A particle in a floor plan of nine rectangles

· A B C
D E F ·
G H I ·

The columns are 1, 2, 2 and 2 wide, and the rows, from the top, 2, 1 and 1 high. Bound the lowest eigenvalue λ of the continuum −∇² in the lettered region, with ψ = 0 on its walls. How much does λ rise when one rectangle is removed?

Bounds, including those on each rise, are rounded outwards (lower ones down, upper ones up). Gaps and rises come from the printed bounds.

Enlarging the region lowers λ, so the enclosing 7×4 box gives λ ≥ π²(1/49 + 1/16) ≥ 0.8182. Rounding it into a disc of the same area 22 also lowers it (Faber–Krahn), so λ ≥ 2.4048²π/22 ≥ 0.8258. Along a wall-to-wall chord of length ℓ, the kinetic energy is at least π²/ℓ² per unit probability. Summed over the axis-parallel chords through a point, 1/ℓ² is 1/36 + 1/16 = 13/144 in A and B; 1/25 + 1/16 = 41/400 in E, F, H and I; 1/36 + 1/4 = 5/18 in C; 1/25 + 1/4 = 29/100 in D and G. So λ ≥ 13π²/144 ≥ 0.8910.

The inscribed 4×4 rectangle ABEFHI gives λ ≤ π²/8 ≤ 1.234. A better trial state mixes the normalized ground states of three rectangles, each extended by zero: u₁ on ABEFHI (4×4, level 1.234), u₂ on ABC (6×2, level 2.742) and u₃ on DEFGHI (5×2, level 2.863). Where they overlap, (∫uᵢuⱼ, ∫∇uᵢ·∇uⱼ) is (0.486, 0.434) for u₁u₂; (0.558, 0.565) for u₁u₃. These are rounded to the safe side, and ψ = 20u₁ + 2u₂ + u₃ has ∫ψ² ≥ 466.2 and ∫|∇ψ|² ≤ 564.751, so λ ≤ 1.212.

Hersch's method gives each shared edge its own number p, and adds p∫ψ² over that edge to the energy on one side and −p∫ψ² on the other, which changes nothing in total. Each rectangle then separates into intervals with these Robin coefficients at their ends (∞ at walls), and λ is at least the lowest rectangle's level. The table gives each interval's two coefficients and its ground state, with rounded constants and coordinates measured within the rectangle, and adds up the exact levels, each rounded down.

rectangle | x ends: ground state | y ends: ground state | level ≥
A | (∞, 0): sin(πx/4) | (−0.14, ∞): sin(0.685(2−y)) | 0.616 + 0.468 = 1.084
B | (0, 1.19): cos(0.564x) | (0.16, ∞): sin(0.876(2−y)) | 0.318 + 0.766 = 1.084
C | (−1.19, ∞): sinh(1.17(2−x)) | (∞, ∞): sin(πy/2) | −1.365 + 2.467 = 1.102
D | (∞, −1.7): sinh(1.55x) | (0.6, ∞): sin(1.88(1−y)) | −2.418 + 3.533 = 1.115
E | (1.7, −0.03): sin(0.592x + 0.34) | (0.72, 0.14): cos(0.859y − 0.70) | 0.350 + 0.738 = 1.088
F | (0.03, ∞): sin(0.804(2−x)) | (0.83, −0.16): cos(0.661y − 0.90) | 0.646 + 0.436 = 1.082
G | (∞, −1): x | (∞, −0.6): sin(1.05y) | 1.108
H | (1, 0.02): sin(0.552x + 0.50) | (∞, −0.72): sin(0.891y) | 0.304 + 0.794 = 1.098
I | (−0.02, ∞): sin(0.772(2−x)) | (∞, −0.83): sin(0.702y) | 0.596 + 0.492 = 1.088

Hence λ ≥ 1.082, set by F. Subdividing tightens this. Each row below uses the optimal p on its grid for the lower bound, and Rayleigh–Ritz with piecewise biquadratic functions for the upper one. Graded parts grow as 1:3:5:… from both ends.

parts per side | numbers p | functions | lower | upper | gap/upper | time
1 | 11 | 23 | 1.087 | 1.147 | 5.2% | 10 ms
2 equal | 58 | 117 | 1.105 | 1.136 | 2.7% | 20 ms
4 equal | 260 | 521 | 1.118 | 1.133 | 1.3% | 40 ms
8 equal | 1096 | 2193 | 1.1251 | 1.1315 | 0.57% | 0.1 s
8 graded | 1096 | 2193 | 1.1277 | 1.1310 | 0.29% | 0.1 s
16 graded | 4496 | 8993 | 1.12989 | 1.13080 | 0.080% | 0.6 s

The certificate's 1.082 closes 80% of the gap between the chords' 0.8910 and the upper bound 1.13080.

Removing a rectangle can only raise λ. The same method encloses the new level, here for six of the rectangles, favouring the well-occupied ones, beside the (uncertified) probability that each held before. Rises are measured from [1.12989, 1.13080].

removed | probability | lower | upper | rise
A | 23% | 2.143 | 2.153 | 89% to 91%
B, which cuts off C | 27% | 2.092 | 2.099 | 85% to 86%
D | 0.3% | 1.170 | 1.173 | 3.4% to 3.9%
E | 21% | 2.028 | 2.037 | 79% to 81%
F | 19% | 2.169 | 2.179 | 91% to 93%
I | 4.0% | 1.439 | 1.444 | 27% to 28%